Raising a lower bound one Pauli string at a time: 6 electrons in 6 orbitals of vinyl chloride with its C2–H6 bond stretched to 1.45 Å

Vinyl chloride (C₂H₃Cl, SMILES C=CCl, with its heavy atoms numbered from the left), with its C2–H6 bond stretched from 1.08 to 1.45 Å. Bond lengths in Å: C1–C2 1.32; C2–Cl 1.72. We keep 6 electrons in 6 localized RHF/6-31G orbitals, and freeze the other 26. Filled in the mean field: 1 = σ(C2–Cl), 2 = σ(C2–H6), 3 = π(C1–C2). Empty: 4 = π*(C1–C2), 5 = σ*(C2–Cl), 6 = σ*(C2–H6).

We keep only the states in which each of the orbital pairs (1, 5), (2, 6) and (3, 4) holds one up and one down electron. Each electron is then a qubit, which is 0 in the first orbital of its pair and 1 in the second. Qubits 1, 2 and 3 are the pairs' up electrons, and 4, 5 and 6 their down electrons. Leaving out states can only raise the energy, so a lower bound for these qubits is not one for the whole active space. In Pauli strings, with rounded coefficients in millihartree and without its constant or any very small terms, H is defined as the average of this sum and its image under the exchange of qubits 1 ↔ 4, 2 ↔ 5 and 3 ↔ 6:
55 X1 − 799 Z1 + 20 X2 − 534 Z2 − 9 X3 − 331 Z3 + 72 X1X2 − 5 X1Z2 − 3 Y1Y2 − 10 Z1X2 + 2 Z1Z2 − 56 X1X3 − 3 X1Z3 + 2 Y1Y3 + 6 Z1X3 + 137 X1X4 − 38 X1Z4 + 17 Z1Z4 + 93 X1X5 − 3 X1Z5 − 19 Z1X5 + 2 Z1Z5 − 84 X1X6 − 6 X1Z6 + 6 Z1X6 + 2 Z1Z6 − 57 X2X3 − 5 X2Z3 + 4 Z2X3 + 163 X2X5 + 24 X2Z5 + 11 Z2Z5 − 88 X2X6 − 11 X2Z6 − 2 Z2X6 + 141 X3X6 − 5 X3Z6 + 5 Z3Z6

E₀ is the lowest eigenvalue of this H. Its energy is linear in the moments, the expectation values of Pauli strings. As H is real, we can take the state to be real, so that strings with an odd number of Y's have moment zero. We also average the state over the exchange, so that a string and its image have the same moment. Minimizing ⟨H⟩ over all values of the moments that meet a chosen set of necessary conditions is a semidefinite program, and gives a lower bound (the moment or sum-of-squares hierarchy, or bootstrap).

The conditions that we impose are:
- Box bounds: every moment is within ±1.
- The square O†O has ⟨O†O⟩ ≥ 0 for every real combination O of the operators in a chosen basis, so that their moment matrix ⟨A†B⟩ is positive semidefinite. The basis can hold 1 and any string on one or two qubits, times i if it has an odd number of Y's. Products follow from X² = Y² = Z² = 1, XY = iZ, YZ = iX and ZX = iY. A moment enters the program when it first appears in H or in a condition, so a larger basis can bring new unknowns. So we test a candidate on the known part of its matrix, leaving out the operators whose products with it are new moments.

This H is small enough to diagonalize, so we do that first. To make a trial state, we take the main kets of the exact lowest state, and optimize and round their amplitudes. This trial state, which we don't normalize, gives an upper bound. Its kets give the qubits in order, with Z = 1 on 0 and Z = −1 on 1.
ψ = 200|000000⟩ − 40|001001⟩ − 29|010010⟩ − 17|100100⟩ + 8|001010⟩ + 8|010001⟩ + 6|001100⟩ + 6|100001⟩ + 6|011011⟩ − 5|010100⟩ − 5|100010⟩ + 4|101101⟩ − 3|110000⟩ − 3|000110⟩ + 3|110110⟩ + |101000⟩ − |101110⟩ − |011110⟩ + |000101⟩ − |110101⟩ + |011101⟩ − |110011⟩ + |101011⟩
Its energy is U ≈ −1697.298, and its correlation energy, counted from its first ket, is 72. By the gap we mean U minus the lower bound, and by a gain or loss a rise or fall of the lower bound. We also use E₀ to judge our progress and decide when to stop.

We start with these operators in the basis:
Basis: 1, X1, iY1, Z1, X2, iY2, Z2, X3, iY3, Z3, X4, iY4, Z4, X5, iY5, Z5, X6, iY6, Z6
The bound is then −1703.10.

At each step we look for single operators or small groups that would rule out the current minimizer, and shortlist them, mainly by cheap estimates that use ψ. We try each candidate by solving again, and keep the one that raises the bound most per operator. Those that we show or work through are picked afterwards: the winner, and a sample that favours large gains and violations. Choices are made before rounding, and ties or very near ties are broken arbitrarily. Gains, losses and computed bounds follow from the rounded gaps, so a very small gain or loss shows as zero. Moments, matrix entries, weights and other diagnostics are each rounded from unrounded values, so they can disagree in the last digits, or show as zero when small. Numbers are computed in floating point unless they are called proved. Proved bounds are rounded outwards, and the windows between them come from the printed numbers, as do percentages. By the minimizer we mean the optimal moments, taken near their analytic centre if they aren't unique.

The dual solution is a certificate: it writes ⟨H⟩ as the bound plus nonnegative terms, such as weighted squares. A term's slack is its value in ψ, so the slacks add up to the gap and show where the bound, or ψ, falls short. In a tight certificate, an operator's square can therefore have a large weight only if the operator nearly annihilates ψ. A certificate's split into squares isn't unique, so squares that we quote in different places can come from different splits. If a square averages to −v at the minimizer, forcing it up to zero should raise the bound by about kv²/2, where k is its stiffness. A new operator often gains more than that, since it allows other squares too. One extra solve gives the stiffness of every square: 1/k = gᵀ(∇²Φ)⁻¹g, where g is the gradient of that average with respect to the independent moments, and Φ = −μ Σ log det is the interior-point solver's barrier, summed over the blocks and scalar inequalities, at the central path's point with μ = gap/200.

Step 1. The gap is 5.80. We try 29 candidates, and show 6.
The off-diagonal moments that lower the minimizer's energy most, relative to ψ, are ⟨X2X5⟩ = −0.308 (−0.282 in ψ; coefficient 163 in ⟨H⟩, counting every term with this moment), ⟨X3X6⟩ = −0.404 (−0.383 in ψ; coefficient 141 in ⟨H⟩) and ⟨X1X4⟩ = −0.179 (−0.168 in ψ; coefficient 137 in ⟨H⟩).
add | lowest eigenvector of the enlarged matrix | eigenvalue −v | eigenvector's square in ψ | k | kv²/2 | gain
Z1X3, X3Z4, X3Z6 | 0.5 iY3 − 0.5 X3Z6 − 0.4 iY6 + 0.3 X3 + … | −0.18 | 0.020 | 460 | 7.5 | 1.97
X2Z5 | 0.8 X2 + 0.4 iY2 − 0.4 X2Z5 − 0.3 iY5 + … | −0.068 | 0.0056 | 2500 | 5.8 | 2.05
iY2Z5 | 0.8 iY2 + 0.4 X2 − 0.4 iY2Z5 + 0.3 X5 + … | −0.069 | 0.0049 | 2600 | 6.2 | 2.13
iZ2Y5 | 0.8 iY5 + 0.4 X5 − 0.4 iZ2Y5 + 0.3 X2 + … | −0.069 | 0.0049 | 2600 | 6.2 | 2.13
iX3Y6 | 0.6 Z3 + 0.6 Z6 + 0.4 iX3Y6 − 0.2 + … | −0.20 | 0.027 | 390 | 7.8 | 1.68
iY3X6 | 0.6 Z6 + 0.6 Z3 + 0.4 iY3X6 − 0.2 + … | −0.20 | 0.027 | 390 | 7.8 | 1.68
We keep iY2Z5. The new certificate has iY2Z5 in the square of X5 + 0.92 iY5 − 0.22 iY2Z5 + 0.32 + …, with weight 198.

Step 2. The gap is 3.67. We try 29 candidates, and show 10.
Terms with most slack, taking at most one from each block: the square of X5 + 0.98 iY5 + 0.5 X1 + 1.37 + … with weight 12 has 1.7.
(a) The minimizer has ⟨Z3Z6⟩ = 0.66 (0.99 in ψ), ⟨Z3⟩ = 0.91, ⟨X3X6⟩ = −0.40 and ⟨Y3Y6⟩ = 0.40. For O = X6 + 0.6 iY6 − 0.6 Z3X6 − 0.4 iY3,
⟨O†O⟩ = 1.88 − 2.4⟨Z3⟩ + 0.72⟨Z3Z6⟩ − 0.48⟨Y3Y6⟩ + 0.48⟨X3X6⟩ = 1.88 − 2.18 + 0.48 − 0.19 − 0.19 = −0.20, against 0.021 in ψ.
Adding Z3X6 would bring in 8 new moments, and give the enlarged matrix the lowest eigenvalue −0.12, whose eigenvector's square has stiffness 950, which suggests a gain of 6.8, except that a gain can't exceed the gap. It gains 1.92.
(b) The minimizer has ⟨Z1Z3⟩ = 0.975 (0.90 in ψ). For O = Z6 − 0.9 Z4 + 0.4 iY3X6,
⟨O†O⟩ = 1.97 − 1.8⟨Z1Z3⟩ − 0.8⟨Y3Y6⟩ = 1.970 − 1.755 − 0.320 = −0.105, against 0.039 in ψ.
Adding iY3X6 would bring in 5 new moments, and give eigenvalue −0.19 and stiffness 270, so we expect 4.9, except that a gain can't exceed the gap. It gains 1.69.
Gains from other candidates: Z1X3, X3Z6 and Z3X6 → 1.98; X1Z4 → 1.06; X1Z4 and iY1Z4 → 1.11; Z1X4 and iZ1Y4 → 1.11; iX3Y6 → 1.69; iX3Y6, iY3X6 and Z3Z6 → 1.76; X3Z6 → 1.91; Y3Y6 → 1.66.
We keep Z3X6.

Step 3. The gap is 1.754. We try 29 candidates, and show 11.
The minimizer has ⟨Z1Z4⟩ = 0.921 (0.99 in ψ), ⟨Z1⟩ = 0.980, ⟨X1X4⟩ = −0.18 and ⟨Y1Y4⟩ = 0.18. For O = Z1 + Z4 + 0.4 iX1Y4 − 1.9,
⟨O†O⟩ = 5.77 + 2⟨Z1Z4⟩ − 0.8⟨Y1Y4⟩ − 7.6⟨Z1⟩ + 0.8⟨X1X4⟩ = 5.770 + 1.842 − 0.144 − 7.448 − 0.144 = −0.124, against 0.022 in ψ.
Adding iX1Y4 would bring in 5 new moments, and give eigenvalue −0.034 and stiffness 88, so we expect 0.051. It gains 1.033.
Gains from other candidates: X1X4 → 0.756; iY1X4 → 1.033; iY1Z4 → 0.945; iZ1Y4 → 0.945; Z2Z3 → 0.015; Z2X5 and iZ2Y5 → 0.097; Z3Z5 → 0.006; X3Z6 → 0.049; iY3X6 → 0.014; Z5Z6 → 0.031.
We keep iX1Y4.

Step 4. The gap is 0.721. We try 29 candidates, and show 7.
Terms with most slack: the square of X5 + 0.81 iY5 + 0.75 X4 + 0.65 X1 + … with weight 112 has 0.23.
Off the diagonal, the energy is lowered most by ⟨X1X5⟩ = −0.049 (−0.043 in ψ; coefficient 93 in ⟨H⟩), ⟨X2X5⟩ = −0.2848 (−0.2820 in ψ; coefficient 163 in ⟨H⟩), ⟨X2Z5⟩ = −0.017 (0.000 in ψ; coefficient 24 in ⟨H⟩) and ⟨X1Z4⟩ = 0.009 (0.000 in ψ; coefficient −38 in ⟨H⟩).
The minimizer has ⟨Z2Z6⟩ = 0.813 (0.88 in ψ), ⟨Z2⟩ = 0.953 and ⟨Z3⟩ = 0.919. For O = Z2 + Z6 − Z2Z6 − 1,
⟨O†O⟩ = 4 + 4⟨Z2Z6⟩ − 4⟨Z3⟩ − 4⟨Z2⟩ = 4.00 + 3.25 − 3.68 − 3.81 = −0.24, against 0.038 in ψ.
Adding Z2Z6 would bring in 8 new moments, and give eigenvalue −0.059 and stiffness 4.2, so we expect 0.007. It gains 0.015.
Other candidates:
add | eigenvector | −v | in ψ | k | kv²/2 | gain
X1Z4, iY1Z4 | 0.5 iY1 − 0.5 iY1Z4 + 0.5 X1 − 0.5 X1Z4 + … | −0.0065 | 0.00016 | 11000 | 0.23 | 0.133
iY1Z4 | 0.8 iY1 + 0.5 X1 − 0.3 iY1Z4 + 0.2 X4 + … | −0.0017 | 0.00048 | 120000 | 0.17 | 0.121
iZ1Y4 | 0.8 iY4 + 0.5 X4 − 0.3 iZ1Y4 + 0.2 X1 + … | −0.0017 | 0.00048 | 120000 | 0.17 | 0.122
Z1Z4 | 0.5 Z1 − 0.5 Z1Z4 + 0.5 Z4 − 0.5 + … | −0.0064 | 0.00021 | 11000 | 0.23 | 0.066
Z2Z3 | 0.5 Z2 − 0.5 Z2Z3 + 0.5 Z3 − 0.5 + … | −0.062 | 0.0035 | 4.2 | 0.008 | 0.015
iY3Z6 | 0.6 iY3 + 0.4 X3 + 0.4 X6 − 0.3 iY3Z6 + … | −0.0017 | 0.00093 | 100000 | 0.14 | 0.078
We keep iZ1Y4.

Step 5. The gap is 0.599. We try 29 candidates, and show 10.
The minimizer has ⟨Z1Z2⟩ = 0.917 (0.938 in ψ), ⟨Z1⟩ = 0.983 and ⟨Z2⟩ = 0.953. For O = Z1 + Z2 − Z1Z2 − 1,
⟨O†O⟩ = 4 + 4⟨Z1Z2⟩ − 4⟨Z2⟩ − 4⟨Z1⟩ = 4.000 + 3.668 − 3.812 − 3.932 = −0.076, against 0.0074 in ψ.
Adding Z1Z2 would bring in 11 new moments, and give eigenvalue −0.019 and stiffness 790, so we expect 0.14. It gains 0.043.
Other candidates:
add | eigenvector | −v | in ψ | k | kv²/2 | gain
iY1Z2 | 0.7 iY1 + 0.5 X1 + 0.3 X2 − 0.2 iY1Z2 + … | −0.0028 | 0.0019 | 18000 | 0.071 | 0.071
iY1Z5 | 0.7 iY1 + 0.5 X1 + 0.3 X2 − 0.2 iY1Z5 + … | −0.0026 | 0.0019 | 18000 | 0.061 | 0.075
Z1X5 | 0.8 X5 + 0.5 iY5 − 0.3 Z1X5 − 0.2 iY2 + … | −0.0031 | 0.0023 | 9500 | 0.046 | 0.026
iZ2Y4 | 0.7 iY4 + 0.5 X4 + 0.3 X2 − 0.1 iZ2Y4 + … | −0.0022 | 0.0016 | 23000 | 0.056 | 0.071
X2Z5 | 0.6 X2Z5 + 0.5 iY2 + 0.5 iY2Z5 + 0.4 X2 + … | −0.0024 | 0.00049 | 47000 | 0.14 | 0.081
Z2X5 | 0.6 X2 + 0.5 iY5 + 0.4 iY2 + 0.4 Z2X5 + … | −0.0011 | 0.00092 | 120000 | 0.073 | 0.073
Z3Z4 | 0.5 Z3Z4 − 0.5 Z3 − 0.5 Z4 + 0.5 + … | −0.011 | 0.0051 | 67 | 0.004 | 0.004
iY4Z5 | 0.7 iY4 + 0.6 X4 + 0.3 X2 − 0.1 iY4Z5 + … | −0.0023 | 0.0016 | 25000 | 0.066 | 0.073
Z4Z5 | 0.5 Z4 + 0.5 Z5 − 0.5 Z4Z5 − 0.5 + … | −0.019 | 0.0019 | 790 | 0.14 | 0.043
We keep X2Z5. To see why X2Z5 and iY2Z5 go together, note that X2Z5|000000⟩ = −iY2Z5|000000⟩. So this ket of ψ is annihilated by X2Z5 + iY2Z5. Its square averages to 0.092 in ψ, against 1.0 for X2Z5 alone. The new certificate has X2Z5 in the square of iY5 + 0.86 X5 + 0.64 X2Z5 + 0.35 iY2Z5 + …, with weight 65, and its cross terms with X2Z5 supply 83 of the coefficient 163 of ⟨X2X5⟩ in ⟨H⟩.

Step 6. The gap is 0.518. We try 29 candidates, and show 10.
Terms with most slack: the square of X1 + 0.89 iY1 + 0.53 X5 + 0.45 X4 + … with weight 152 has 0.17.
Off the diagonal, the energy is lowered most by ⟨X2Z5⟩ = −0.015 (0.000 in ψ; coefficient 24 in ⟨H⟩), ⟨X1Z4⟩ = 0.009 (0.000 in ψ; coefficient −38 in ⟨H⟩), ⟨X1X5⟩ = −0.047 (−0.043 in ψ; coefficient 93 in ⟨H⟩) and ⟨X1X3⟩ = −0.004 (−0.009 in ψ; coefficient −56 in ⟨H⟩).
add | eigenvector | −v | in ψ | k | kv²/2 | gain
iZ1Y2 | 0.8 iY2 + 0.4 X2 − 0.3 iZ1Y2 + 0.2 X4 + … | −0.0041 | 0.0022 | 11000 | 0.092 | 0.054
iY1Z5 | 0.7 iY1 + 0.6 X1 + 0.2 X2 − 0.2 iY1Z5 + … | −0.0025 | 0.0018 | 18000 | 0.056 | 0.055
Z1Z5 | 0.5 Z1 − 0.5 Z1Z5 + 0.5 Z5 − 0.5 + … | −0.017 | 0.0034 | 700 | 0.10 | 0.042
Z2X3 | 0.7 iY3 + 0.4 Z2X3 + 0.3 X3 + 0.2 Z3X6 + … | −0.014 | 0.0091 | 19 | 0.002 | 0.017
X2Z4 | 0.8 X2 + 0.5 iY2 − 0.3 X2Z4 − 0.2 iY5 + … | −0.0034 | 0.0028 | 12000 | 0.069 | 0.038
iX3Y6 | 0.5 Z6 + 0.5 Z3 + 0.4 iX3Y6 − 0.4 + … | −0.018 | 0.023 | 7.6 | 0.001 | 0.020
iY3X6 | 0.5 Z3 + 0.5 Z6 + 0.4 iY3X6 − 0.4 + … | −0.018 | 0.023 | 7.6 | 0.001 | 0.025
iY3Z6 | 0.6 iY3 + 0.4 X6 + 0.4 X3 − 0.3 iY3Z6 + … | −0.0016 | 0.0011 | 42000 | 0.054 | 0.066
iZ3Y6 | 0.6 Z3X6 + 0.5 iZ3Y6 − 0.3 Z2 − 0.3 X6 + … | −0.0071 | 0.0024 | 3000 | 0.076 | 0.050
iZ4Y5 | 0.7 iY5 + 0.5 X5 − 0.3 iZ4Y5 + 0.2 iZ1Y4 + … | −0.0041 | 0.0017 | 8900 | 0.075 | 0.053
We keep iY3Z6. Note that iY3Z6|000000⟩ = iY3|000000⟩. So this ket of ψ is annihilated by iY3Z6 − iY3. Its square averages to 0.16 in ψ, against 1.0 for iY3Z6 alone. The new certificate has iY3Z6 in the square of X6 + 0.9 iY6 + 0.43 iY3 − 0.38 iY3Z6 + …, with weight 115.

With 6 operators added, the bound is −1697.750 and the gap is 0.452. We stop here, because little is left to gain in this way.

Putting every allowed operator into the basis would leave a gap of 0.270.

To see which of the first 5 choices still matter, we take each out of the final basis in turn:
operators | gain when added | loss if removed now
iY2Z5 | 2.13 | 0.092
Z3X6 | 1.92 | 0.137
iX1Y4 | 1.033 | 0.212
iZ1Y4 | 0.122 | 0.110
X2Z5 | 0.081 | 0.075

The sum-of-squares certificate for the conditions that we chose, rounded to rational numbers and verified in exact arithmetic, proves E₀ ≥ −1697.751. These are some of its main squares:
weight | operator | slack
365 | X1 + 0.95 iY1 + 0.19 X4 + 0.16 iY4 + … | 0.121
247 | X5 + 0.94 iY5 + 0.17 X2 + 0.17 iY2 + … | 0.154
114 | X6 + 0.9 iY6 + 0.41 iY3 + 0.39 X3 + … | 0.039
43 | iY3 + 0.9 X3 + 0.39 Z3X6 + 0.15 iY2 + … | 0.012
23 | X4 + 0.84 iY4 − 0.23 Z1 + 0.36 + … | 0.037
22 | X2Z5 + 0.94 iY2Z5 + 0.32 iY5 − 0.13 X2 + … | 0.018
Note that X1|000000⟩ = −iY1|000000⟩. So this ket of ψ is annihilated by X1 + iY1. Its square averages to 0.036 in ψ, against 1.0 for X1 alone.
Note that X5|000000⟩ = −iY5|000000⟩. So this ket of ψ is annihilated by X5 + iY5. Its square averages to 0.092 in ψ, against 1.0 for X5 alone.
Note that X6|000000⟩ = −iY6|000000⟩. So this ket of ψ is annihilated by X6 + iY6. Its square averages to 0.16 in ψ, against 1.0 for X6 alone.

With the trial state, we have proved −1697.751 ≤ E₀ ≤ −1697.297, a window of 0.454, or 0.63% of ψ's correlation energy. Our earlier diagonalization gave E₀ ≈ −1697.568, so the lower bound is off by 0.183 and the upper by 0.271.